Testing the harmonic approximation for a well between two plateaus

(a) A particle on the line has H = −d²/dx² + V with V = −(1/4) tanh⁴x − tanh³x + 4 tanh²x (ħ²/2m = 1). E₀ is its lowest energy. Let C be the estimate of E₀ from the harmonic approximation at the minimum of V. Prove or refute the claim E₀ ≥ C.
(b) As in (a), with V = −(1/4) tanh⁴x − tanh³x + 12 tanh²x.
(c) As in (a), with V = −(1/4) tanh⁴x − tanh³x + 20 tanh²x.

Bounds are rounded outwards (lower ones down, upper ones up), and in the proof C is rounded towards E₀. Gaps and percentages come from the rounded numbers as printed.

(a) Put t = tanh x ∈ (−1, 1), so that t′ = 1 − t² and V = −t⁴/4 − t³ + 4t², which tends to 19/4 on the left and 11/4 on the right.

V has its least value 0 at t = 0, where its second derivative in x is 8. So C = 2.

Take ψ = φ = e^(x/4) (sech x)^(3/2), so that ψ′/φ = 1/4 − 3t/2. Averaging over the normalized φ², (n + 3)⟨tⁿ⁺¹⟩ = n⟨tⁿ⁻¹⟩ + (1/2)⟨tⁿ⟩, so ⟨t⟩ = 1/6, ⟨t²⟩ = 13/48, ⟨t³⟩ = 3/32 and ⟨t⁴⟩ = 55/384. Then
  kinetic = ⟨9t²/4 − 3t/4 + 1/16⟩ = 39/64 − 1/8 + 1/16 = 35/64
  potential = ⟨−t⁴/4 − t³ + 4t²⟩ = −55/1536 − 3/32 + 13/12 = 1465/1536
and E₀ ≤ 35/64 + 1465/1536 = 2305/1536 < 1.501. That is less than C, so the claim is false.

A valid lower bound. For real W(x), integrating ‖ψ′ + Wψ‖² by parts gives H = A†A + U, with A = d/dx + W and U = V + W′ − W². As A†A ≥ 0, E₀ ≥ inf U, and a number lies under U if the difference can be written with no negative term. With W = bt³ + at, U = −b²t⁶ − (2ab + 3b + 1/4)t⁴ − t³ + (−a² − a + 3b + 4)t² + a, and inf U is largest near a = 1.34 and b = −0.169. For W = 4t/3 − t³/6,
  W′ = t⁴/2 − 11t²/6 + 4/3 and W² = t⁶/36 − 4t⁴/9 + 16t²/9
  U = −t⁶/36 + 25t⁴/36 − t³ + 7t²/18 + 4/3
  U − 4/3 = −t⁶/36 + 25t⁴/36 − t³ + 7t²/18 = (9/14)t²(t − 7/9)² + (1/36)t⁴(t + 1)(1 − t) + t⁴/42 ≥ 0
so E₀ ≥ 4/3 > 1.333.

So 1.333 ≤ E₀ ≤ 1.501, a gap of 13% of the binding energy (1.26 below the continuum at 11/4). Numerically (uncertified) E₀ ≈ 1.4938. On the same scale the lower bound misses it by 13%, and the upper by 0.57%. C = 2 lies above the numerical E₀ by 40% of that scale.

(b) Put t = tanh x ∈ (−1, 1), so that t′ = 1 − t² and V = −t⁴/4 − t³ + 12t², which tends to 51/4 on the left and 43/4 on the right.

V has its least value 0 at t = 0, where its second derivative in x is 24. So C = √12 = 2√3 > 3.4641.

Take ψ = φ = sech³x, so that ψ′/φ = −3t. Averaging over the normalized φ², (n + 6)⟨tⁿ⁺¹⟩ = n⟨tⁿ⁻¹⟩, so ⟨t²⟩ = 1/7, ⟨t³⟩ = 0 and ⟨t⁴⟩ = 1/21. Then
  kinetic = ⟨9t²⟩ = 9/7
  potential = ⟨−t⁴/4 − t³ + 12t²⟩ = −1/84 + 12/7 = 143/84
and E₀ ≤ 9/7 + 143/84 = 251/84 < 2.9881. That is less than C, so the claim is false.

A valid lower bound. With W = bt³ + at, U = −b²t⁶ − (2ab + 3b + 1/4)t⁴ − t³ + (−a² − a + 3b + 12)t² + a, and inf U is largest near a = 2.90 and b = −0.126. For W = 29t/10 − t³/8,
  W′ = 3t⁴/8 − 131t²/40 + 29/10 and W² = t⁶/64 − 29t⁴/40 + 841t²/100
  U = −t⁶/64 + 17t⁴/20 − t³ + 63t²/200 + 29/10
  U − 29/10 = −t⁶/64 + 17t⁴/20 − t³ + 63t²/200 = (50/63)t²(t − 63/100)² + (1/64)t⁴(t + 1)(1 − t) + 821t⁴/20160 ≥ 0
so E₀ ≥ 29/10 = 2.9.

So 2.9000 ≤ E₀ ≤ 2.9881, a gap of 3.0% of the zero-point energy. Numerically (uncertified) E₀ ≈ 2.98393. On the same scale the lower bound misses it by 2.8%, and the upper by 0.14%. C ≈ 3.46410 lies above the numerical E₀ by 16% of that scale.

(c) Put t = tanh x ∈ (−1, 1), so that t′ = 1 − t² and V = −t⁴/4 − t³ + 20t², which tends to 83/4 on the left and 75/4 on the right.

V has its least value 0 at t = 0, where its second derivative in x is 40. So C = √20 = 2√5 > 4.4721.

Take ψ = φ = sech⁴x, so that ψ′/φ = −4t. Averaging over the normalized φ², (n + 8)⟨tⁿ⁺¹⟩ = n⟨tⁿ⁻¹⟩, so ⟨t²⟩ = 1/9, ⟨t³⟩ = 0 and ⟨t⁴⟩ = 1/33. Then
  kinetic = ⟨16t²⟩ = 16/9
  potential = ⟨−t⁴/4 − t³ + 20t²⟩ = −1/132 + 20/9 = 877/396
and E₀ ≤ 16/9 + 877/396 = 527/132 < 3.9925. That is less than C, so the claim is false.

A valid lower bound. With W = kt² + bt + a, U = −(k² + 1/4)t⁴ − (2bk + 2k + 1)t³ + (−2ak − b² − b + 20)t² + (2k − 2ab)t + b − a², and inf U is largest near a = −0.0251, b = 3.97 and k = −0.101. For W = −t²/10 + 119t/30 − 1/40,
  W′ = t³/5 − 119t²/30 − t/5 + 119/30 and W² = t⁴/100 − 119t³/150 + 28331t²/1800 − 119t/600 + 1/1600
  U = −13t⁴/50 − t³/150 + 529t²/1800 − t/600 + 19037/4800
  U − 1983/500 = (1/60)(t − 1/20)² + t²(1 − t)(13t/50 + 4/15) + 19t²/1800 ≥ 0
so E₀ ≥ 1983/500 = 3.966.

So 3.9660 ≤ E₀ ≤ 3.9925, a gap of 0.66% of the zero-point energy. Numerically (uncertified) E₀ ≈ 3.99090. On the same scale the lower bound misses it by 0.62%, and the upper by 0.040%. C ≈ 4.47214 lies above the numerical E₀ by 12% of that scale.